Temple and Lehmann bounds for the attractive Hellmann potential in the s wave

In the continuum in three dimensions, H = −½∇² + V(r) in atomic units, with V(r) = −(1 + e^(−r))/r. Bound the lowest level E with ℓ = 0, using N-term polynomials in r times r e^(−2r) or in r² times r e^(−r²) as reduced radial functions. Errors are relative to the binding energy.

Bounds are rounded outwards (lower ones down, upper ones up), and Temple's parameter ρ is rounded down. Errors and the gap come from the printed numbers; errors marked "under" are worst cases, rounded up.

Temple's bound, E ≥ ⟨H⟩ − σ²/(ρ − ⟨H⟩) with σ² = ⟨H²⟩ − ⟨H⟩², follows from (H − E)(H − ρ) ≥ 0. It needs a ρ above ⟨H⟩ and no higher than the rest of this sector's spectrum. Interval arithmetic shows V ≥ −2/r. That Coulomb potential, a constant plus ½[−b/r] with b = 4, adds ½[−b²/(2n + 2)²] to that constant for n nodes. It therefore has its second level at ½[−(4/4)²] ≈ −0.5000, so take ρ = −0.5. For reference, node counting gives −1.28711543 < E < −1.28711542. The tables give the N-term Ritz upper bound, that state's variance and Temple bound, and Lehmann's lower bound. Brackets give errors from the middle of the node count's interval.

For u = r e^(−2r), Hu/u = 1/r − 2 − e^(−r)/r. ⟨1/r⟩ = 2 and ⟨e^(−r)/r⟩ = 1.28, so ⟨H⟩ ≈ −1.28000. The square is 1/r² − 4/r + 4 − 2e^(−r)/r² + 4e^(−r)/r + e^(−2r)/r², so ⟨H²⟩ ≈ 8.0000000 − 8.0000000 + 4.0000000 − 12.8000000 + 5.1200000 + 5.3333333 ≈ 1.6533333 and σ² ≈ 0.0149333. Temple subtracts 0.0149333/0.780000 ≈ 0.01915.
With u normalized and ru added, the matrices of 1, H and H² are S ≈ [[1, 0.75], [0.75, 0.75]], H ≈ [[−1.28, −1.012], [−1.012, −0.5572]] and G ≈ [[1.65333, 1.21689], [1.21689, 4.0131]]. From the unrounded entries, Ritz's equation is λ² − 0.004266667λ − 1.658283 ≈ 0. Lehmann's bound, the best Temple bound in the span, is the root below ρ of det(G − ρH − λ(H − ρS)), here λ² − 8.313442λ − 12.43652 ≈ 0.
N | Ritz | its σ² | its Temple bound | Lehmann
1 | −1.2800 (0.55%) | 0.0149 | −1.300 (1.0%) | −1.300 (1.0%)
2 | −1.2856 (0.12%) | 0.0282 | −1.322 (2.7%) | −1.2945 (0.57%)
3 | −1.2871128 (0.00020%) | 0.000181 | −1.28735 (0.018%) | −1.287175 (0.0046%)
4 | −1.2871134 (0.00016%) | 0.0000985 | −1.28724 (0.0097%) | −1.287132 (0.0013%)
6 | −1.287115414 (under 2×10⁻⁶%) | 7.32×10⁻⁷ | −1.28711635 (0.000072%) | −1.287115520 (7.4×10⁻⁶%)
At N = 6 (60 ms), the Ritz state's innermost 1% of probability carries 88% of σ², and its outermost 1% carries 1%. The node count's ρ = −0.19 would take Lehmann's bound to −1.287115465 (3.1×10⁻⁶%).

For u = r e^(−r²), Hu/u = −1/r + 3 − 2r² − e^(−r)/r. ⟨1/r⟩ = 2√2/√π ≈ 1.59577, ⟨r²⟩ = 3/4 = 0.75 and ⟨e^(−r)/r⟩ ≈ 0.896531, so ⟨H⟩ ≈ −0.992301. The square is 1/r² − 6/r + 9 + 4r − 12r² + 4r⁴ + 2e^(−r)/r² − 6e^(−r)/r + 4r e^(−r) + e^(−2r)/r², so ⟨H²⟩ ≈ 4.000000 − 9.574615 + 9.000000 + 3.191538 − 9.000000 + 3.750000 + 5.593901 − 5.379189 + 1.317958 + 2.092626 ≈ 4.99222 and σ² ≈ 4.00756. Temple subtracts 4.00756/0.492301 ≈ 8.140.
Adding r²u gives S ≈ [[1, 0.75], [0.75, 0.9375]], H ≈ [[−0.992301, −0.752374], [−0.752374, −0.027635]] and G ≈ [[4.99222, 1.69984], [1.69984, 2.94057]]. From the unrounded entries, Ritz's equation is λ² − 0.455051λ − 1.43639 ≈ 0. Lehmann's is λ² + 4.28694λ − 31.7233 ≈ 0.
N | Ritz | its σ² | its Temple bound | Lehmann
1 | −0.992 (23%) | 4.008 | −9.14 (610%) | −9.14 (610%)
2 | −0.9923 (23%) | 3.971 | −9.06 (604%) | −8.17 (535%)
3 | −1.1547 (10%) | 3.839 | −7.02 (445%) | −5.41 (320%)
4 | −1.161 (9.8%) | 4.02 | −7.25 (463%) | −5.30 (312%)
6 | −1.209 (6.1%) | 4.07 | −6.95 (440%) | −4.60 (257%)
8 | −1.231 (4.4%) | 4.048 | −6.77 (426%) | −4.28 (233%)
At N = 8 (1.6 s), the Ritz state's innermost 1% of probability carries 82% of σ², and its outermost 1% carries 1%.

With ρ = −0.5, the tables give at best −1.287115520 ≤ E ≤ −1.287115414, a gap of 8.2×10⁻⁶%.